Order of two Bloch levels at Γ in a tetragonal lattice with space group P42₁2

A particle in the infinite continuum has H = −∇² + V, with

V = −0.3 C₁ + C₂ − 0.4 C₃
C₁ = cos x sin z − cos y sin z
C₂ = cos x cos y cos z
C₃ = sin 2x sin y cos z + sin x sin 2y cos z

The coordinates are the phases bᵢ·r of the cell's reciprocal basis, so ∇² = ∂x² + ∂y² + 1.5∂z², with energies in units of ħ²b₁²/2m. Reciprocal vectors G = (h, j, l) have integer entries, and |G|² = h² + j² + 1.5l².

At Bloch vector k = (0, 0, 0), sector A is odd under (x, y, z) → (−x + π, y + π, −z) and (−y, −x, −z). Sector B is even under (−y, −x, −z), and odd under (−x + π, y + π, −z). Bound their lowest levels, E_A and E_B, and Δ = E_B − E_A.

Bounds are rounded outwards (lower ones down, upper ones up), and each term in a sum's upper bound is rounded up. Percentages and bounds on Δ come from the printed numbers.

Term by term V ≥ −(0.3×2 + 1×1 + 0.4×2) = −2.4, and subdividing the cell proves V ≥ v = −1.17.

Sector A has symmetrized waves of kinetic energy 1, 1.5, 2.5, …, of which seven are needed.

function | kinetic energy t | mean square
f₁ = cos x − cos y | 1 | 1
f₂ = sin z | 1.5 | 1/2
f₃ = cos x cos z − cos y cos z | 2.5 | 1/2
f₄ = cos x cos y sin z | 3.5 | 1/8
f₅ = cos 2x sin z + cos 2y sin z | 5.5 | 1/2
f₆ = cos 2x cos y cos z − cos x cos 2y cos z | 6.5 | 1/4
f₇ = sin 3x sin y cos z − sin x sin 3y cos z | 11.5 | 1/4

C₁f₁ = f₂ − 2 f₄ + (1/2) f₅
C₂f₁ = −(1/2) f₃ + (1/2) f₆
C₃f₁ = (1/2) f₇
Vf₁ = −0.3 f₂ − 0.5 f₃ + 0.6 f₄ − 0.15 f₅ + 0.5 f₆ − 0.2 f₇

So f₁ has energy θ = 1, and squared couplings (after normalization) w₂ = 0.3²/2 = 0.045, w₃ = 0.5²/2 = 0.125, w₄ = 0.6²/8 = 0.045, w₅ = 0.15²/2 = 0.01125, w₆ = 0.5²/4 = 0.0625 and w₇ = 0.2²/4 = 0.01. W = V − v is nonnegative with mean 1.17 in f₁, so Cauchy–Schwarz gives W ≥ |Wf₁⟩⟨Wf₁|/⟨f₁, Wf₁⟩ (Aronszajn). This rank-one term lifts the lowest level of −∇² + v from −0.17 to at least E, for any E between that and the next level, 0.33, at which Σ w/(t + v − E) ≤ 1.17²/(E + 0.17) − 1.17. At E = 0.3 the left side is 0.045/0.03 + 0.125/1.03 + 0.045/2.03 + 0.01125/4.03 + 0.0625/5.03 + 0.01/10.03 ≤ 1.500 + 0.122 + 0.023 + 0.003 + 0.013 + 0.001 = 1.662 and the right is at least 1.742, so E_A ≥ 0.3. V averages 0 in f₂, so f₁ + u f₂ has energy (1 − 0.3 u + 0.75 u²)/(1 + 0.5 u²), and u = 0.52 gives E_A ≤ 0.93.

Sector B starts at t = 1, 2, 2.5, …, of which seven are needed.

function | t | mean square
g₁ = cos x + cos y | 1 | 1
g₂ = cos x cos z + cos y cos z | 2.5 | 1/2
g₃ = sin x sin y cos z | 3.5 | 1/8
g₄ = cos 2x sin z − cos 2y sin z | 5.5 | 1/2
g₅ = cos 2x cos y cos z + cos x cos 2y cos z | 6.5 | 1/4
g₆ = sin 2x sin 2y cos z | 9.5 | 1/8
g₇ = sin 3x sin y cos z + sin x sin 3y cos z | 11.5 | 1/4

C₁g₁ = (1/2) g₄
C₂g₁ = (1/2) g₂ + (1/2) g₅
C₃g₁ = g₃ + g₆ + (1/2) g₇
Vg₁ = 0.5 g₂ − 0.4 g₃ − 0.15 g₄ + 0.5 g₅ − 0.4 g₆ − 0.2 g₇

Here θ = 1, and w₂ = 0.5²/2 = 0.125, w₃ = 0.4²/8 = 0.02, w₄ = 0.15²/2 = 0.01125, w₅ = 0.5²/4 = 0.0625, w₆ = 0.4²/8 = 0.02 and w₇ = 0.2²/4 = 0.01. Now W has mean 1.17, and E = 0.78 lies between −0.17 and 0.83. The sum is 0.125/0.55 + 0.02/1.55 + 0.01125/3.55 + 0.0625/4.55 + 0.02/7.55 + 0.01/9.55 ≤ 0.228 + 0.013 + 0.004 + 0.014 + 0.003 + 0.002 = 0.264, against 1.17²/0.95 − 1.17 ≥ 0.27, so E_B ≥ 0.78. V averages 0 in g₂, so g₁ + u g₂ has energy (1 + 0.5 u + 1.25 u²)/(1 + 0.5 u²), and u = −0.32 gives E_B ≤ 0.93.

So far −0.15 ≤ Δ ≤ 0.63, which leaves the order open. Now let P project on a sector's n functions of least kinetic energy, listed above or not. Ritz's upper bound ignores the rest. Schur's lower bound keeps the couplings to them, but lowers V to −1.17 among them. Aronszajn's lowers W = V + 1.17 ≥ 0 to WP(PWP)⁻¹PW, and also bounds the second level, which Temple's inequality needs.

sector | n | Ritz (upper) | Schur | Aronszajn | Temple | (upper − best lower)/splitting | time
A | 1 | 1.00 | 0.25 | 0.30 | no bound | 983% | 4 ms
A | 3 | 0.855 | 0.809 | 0.811 | 0.664 | 62% | 2 ms
A | 7 | 0.837 | 0.820 | 0.820 | 0.723 | 24% | 4 ms
A | 16 | 0.8244 | 0.8231 | 0.8231 | 0.8091 | 1.8% | 5 ms
A | 37 | 0.8233017 | 0.8232962 | 0.8232963 | 0.8231638 | 0.0076% | 5 ms
A | 82 | 0.82329662 | 0.82329660 | 0.82329660 | 0.82329616 | 2.8×10⁻⁵% | 17 ms
B | 1 | 1.00 | 0.75 | 0.78 | no bound | 309% | 4 ms
B | 3 | 0.920 | 0.884 | 0.885 | 0.795 | 49% | 2 ms
B | 8 | 0.8993 | 0.8938 | 0.8939 | 0.8613 | 7.6% | 3 ms
B | 18 | 0.8956 | 0.8943 | 0.8943 | 0.8846 | 1.8% | 3 ms
B | 40 | 0.8944865 | 0.8944821 | 0.8944821 | 0.8944000 | 0.0062% | 8 ms
B | 89 | 0.89448238 | 0.89448236 | 0.89448236 | 0.89448203 | 2.8×10⁻⁵% | 18 ms

Hence 0.07118574 ≤ Δ ≤ 0.07118578, and A is lower. Among all the levels at this k (uncertified), E_A is band 2 and E_B is band 3.

First-order perturbation theory gives Δ = 0, missing the splitting. Second order gives 1 − 0.045/0.5 − 0.125/1.5 − 0.045/2.5 − 0.01125/4.5 − 0.0625/5.5 − 0.01/10.5 ≈ 0.7939 for A, which is provably too low, by about 41% of |Δ|. For B it gives 1 − 0.125/1.5 − 0.02/2.5 − 0.01125/4.5 − 0.0625/5.5 − 0.02/8.5 − 0.01/10.5 ≈ 0.8915, which is provably too low, by about 4.2% of |Δ|.

Against E_A ≈ 0.82330, at n = 7 the Ritz value, 0.83612, is 0.01282 too high and the Schur bound, 0.82050, is 0.00280 too low. The omitted part of the state has mean kinetic energy 6.9 and mean potential −0.1 (uncertified), where the bound assumes −1.17. Giving every omitted function the least of their kinetic energies, 6.5, makes the Schur bound 0.81846, which multiplies its error by 1.7. Using the floor −2.4 instead makes the Schur bound 0.81519, which multiplies its error by 2.9.